A particle in a wavy disc with the harmonic 2

A hard wall follows (0.6ρ cos t, ρ sin t), with ρ = 1 − 0.1 cos 2t. Bound the lowest eigenvalue λ of the continuum −∇² inside.

Bounds, including those on the sums u and v, are rounded outwards (lower ones down, upper ones up). Percentages come from the printed bounds.

The area is 0.603π, so Faber–Krahn gives λ ≥ 9.590. In polar coordinates, these two sums solve −∇²ψ = k²ψ exactly, for k = 3.45 and 3.47:

u = J₀(3.45r) − 0.94 J₂(3.45r) cos 2θ + 0.05 J₄(3.45r) cos 4θ − 0.23 J₆(3.45r) cos 6θ
v = J₀(3.47r) − 0.93 J₂(3.47r) cos 2θ + 0.05 J₄(3.47r) cos 4θ − 0.21 J₆(3.47r) cos 6θ

Along the part of the wall that symmetry doesn't repeat, with each term rounded to four decimals and left out if that gives zero:

t | r, θ | u on the wall | v on the wall
0° | 0.540, 0.0° | 0.3033 − 0.3019 + 0.0013 − 0.0002 = 0.0025 | 0.2971 − 0.3011 + 0.0013 − 0.0002 = −0.0029
7.5° | 0.550, 12.4° | 0.2829 − 0.2813 + 0.0009 − 0.0001 = 0.0024 | 0.2765 − 0.2805 + 0.0009 − 0.0001 = −0.0032
15° | 0.580, 24.1° | 0.2238 − 0.2214 − 0.0002 + 0.0002 = 0.0024 | 0.2171 − 0.2206 − 0.0002 + 0.0002 = −0.0035
22.5° | 0.626, 34.6° | 0.1330 − 0.1289 − 0.0017 + 0.0004 = 0.0028 | 0.1259 − 0.1284 − 0.0017 + 0.0004 = −0.0038
30° | 0.685, 43.9° | 0.0217 − 0.0154 − 0.0030 + 0.0001 = 0.0034 | 0.0145 − 0.0153 − 0.0031 + 0.0001 = −0.0038
37.5° | 0.753, 52.0° | −0.0954 + 0.1040 − 0.0037 − 0.0008 = 0.0041 | −0.1025 + 0.1032 − 0.0038 − 0.0008 = −0.0039
45° | 0.825, 59.0° | −0.2031 + 0.2126 − 0.0031 − 0.0020 = 0.0044 | −0.2096 + 0.2107 − 0.0032 − 0.0018 = −0.0039
52.5° | 0.896, 65.3° | −0.2894 + 0.2972 − 0.0011 − 0.0026 = 0.0041 | −0.2948 + 0.2939 − 0.0011 − 0.0025 = −0.0045
60° | 0.962, 70.9° | −0.3486 + 0.3520 + 0.0021 − 0.0019 = 0.0036 | −0.3527 + 0.3472 + 0.0021 − 0.0018 = −0.0052
67.5° | 1.019, 76.0° | −0.3823 + 0.3792 + 0.0058 + 0.0007 = 0.0034 | −0.3849 + 0.3730 + 0.0059 + 0.0006 = −0.0054
75° | 1.063, 80.9° | −0.3973 + 0.3874 + 0.0093 + 0.0043 = 0.0037 | −0.3986 + 0.3800 + 0.0094 + 0.0040 = −0.0052
82.5° | 1.091, 85.5° | −0.4018 + 0.3869 + 0.0116 + 0.0075 = 0.0042 | −0.4023 + 0.3788 + 0.0118 + 0.0070 = −0.0047
90° | 1.100, 90.0° | −0.4025 + 0.3857 + 0.0125 + 0.0088 = 0.0045 | −0.4027 + 0.3774 + 0.0127 + 0.0082 = −0.0044

A fine grid with a bound on the second derivative proves u ≥ 0.0024 and v ≤ −0.0028 on the whole wall. As v(0) = 1, a nodal domain of v lies inside, so λ ≤ 3.47² = 12.0409. If u were negative somewhere inside, that nodal domain would have the level 3.45², and so by Faber–Krahn an area of at least 0.4858π. For r ≤ 0.35, |Jₘ(x)| ≤ (x/2)ᵐ/m! gives u ≥ J₀(1.2075) − 0.172 > 0. The remaining area 0.4805π is too small. So u is positive, and by Barta λ ≥ 3.45² = 11.9025. Linear programs for the coefficients, which must leave a margin for the gaps in the grid, give:

highest order | lower | upper | gap/upper | time
0 | 4.77 | none found | – | 0.2 s
2 | 11.77 | 12.04 | 2.2% | 0.3 s
4 | 11.932 | 11.996 | 0.53% | 0.3 s
8 | 11.9628 | 11.9676 | 0.040% | 0.5 s

The best lower bound, 11.9628, beats Faber–Krahn by 25%.